Two equal rooms joined by one door

The hard box 0 < x < 20, 0 < y < 11 has a thin hard wall at x = 10, open for 0 < y < 4. Bound the lowest levels of the continuum −∇².

Bounds, including those on the lowest level's shift, are rounded outwards (lower ones down, upper ones up). Gaps and the shift come from the printed numbers.

Without the wall, the first levels are 521π²/48400 = 0.1062 and 221π²/12100 = 0.18026302. With the door shut, the first is 221π²/12100 = 0.18026302. At energy E, the mode sin qy with q = mπ/11 has κ = √(q² − E), and with unit value at the wall and zero at both ends, its slope drops there by D = 2κ coth 10κ.

Weinstein's method lowers the levels by relaxing ψ = 0 on the wall to the single condition ∫gψ dy = 0. Take g = 6 on (4, 4.25) and 1 on (4.25, 11), so that G = ∫g sin qy dy = [6 cos(4q) − 5 cos(17q/4) − cos(11q)]/q. At E = 0.169:

m | κ | D | G | G²/D ≤
1 | 0.295691i | −3.166 | 6.111 | −11.79
2 | 0.39657 | 0.7937 | −2.014 | 5.12
3 | 0.7517 | 1.503 | −0.430 | 0.13
4 | 1.066 | 2.132 | −2.246 | 2.37
5 | 1.3675 | 2.735 | 0.814 | 0.25
6 | 1.6636 | 3.327 | 0.785 | 0.19
7 | 1.9565 | 3.913 | 1.572 | 0.64
8 | 2.2475 | 4.495 | −0.858 | 0.17
9 | 2.5373 | 5.075 | −1.001 | 0.20
10 | 2.8263 | 5.653 | −1.070 | 0.21

The later terms add at most 2.19, for a total of at most −0.32. A negative total means that the constraint removes the one level below E, so λ₁ ≥ 0.169. From above, let ψ solve −∇²ψ = Eψ in each room. Across the door it is piecewise linear, with 0 at the ends and 6 at 2 and 5 at 3.5. Its transform is F = [11/3 sin(2q) + 28/3 sin(7q/2) − 10 sin(4q)]/q². At E = 0.174:

m | κ | D | F | F²D ≤
1 | 0.304028i | −5.981 | 9.044 | −489.2
2 | 0.39022 | 0.7811 | 13.080 | 133.7
3 | 0.7484 | 1.4968 | 10.5911 | 167.9
4 | 1.0635 | 2.127 | 4.303 | 39.4
5 | 1.3657 | 2.731 | −1.234 | 4.2
6 | 1.662 | 3.324 | −3.0884 | 31.8
7 | 1.955 | 3.910 | −1.641 | 10.6
8 | 2.2464 | 4.493 | 0.535 | 1.3
9 | 2.5363 | 5.073 | 1.226 | 7.7
10 | 2.8254 | 5.651 | 0.254 | 0.4

The later terms add at most 54.6, for a total of at most −37.6. This has the sign of ∫|∇ψ|² − Eψ², so λ₁ ≤ 0.174. With several functions of each kind the sums become matrices, whose negative eigenvalues count the levels. The first row below starts afresh, with a constant g on each piece of wall and a single hat function in each door, and later rows subdivide these, most finely near the wall's tips. Levels that the first row already fixes to within 0.05% are left out.

functions g, ψ | λ₁ | λ₃ | λ₅ | λ₁'s gap/shift | time
1, 1 | 0.163 to 0.176 | 0.336 to 0.404 | 0.444 to 0.458 | 178% | 70 ms
4, 3 | 0.17235 to 0.17331 | 0.3885 to 0.3946 | 0.4501 to 0.4530 | 13% | 70 ms
8, 7 | 0.17286 to 0.17304 | 0.3919 to 0.3930 | 0.4520 to 0.4525 | 2.5% | 90 ms
16, 14 | 0.172956 to 0.172976 | 0.3924 to 0.3926 | 0.4523 to 0.4524 | 0.27% | 0.2 s

The shift of λ₁ from the shut room is 0.007287 to 0.007308, and the table divides by the first. This shift is also the splitting from the lowest odd state, since that ignores the door.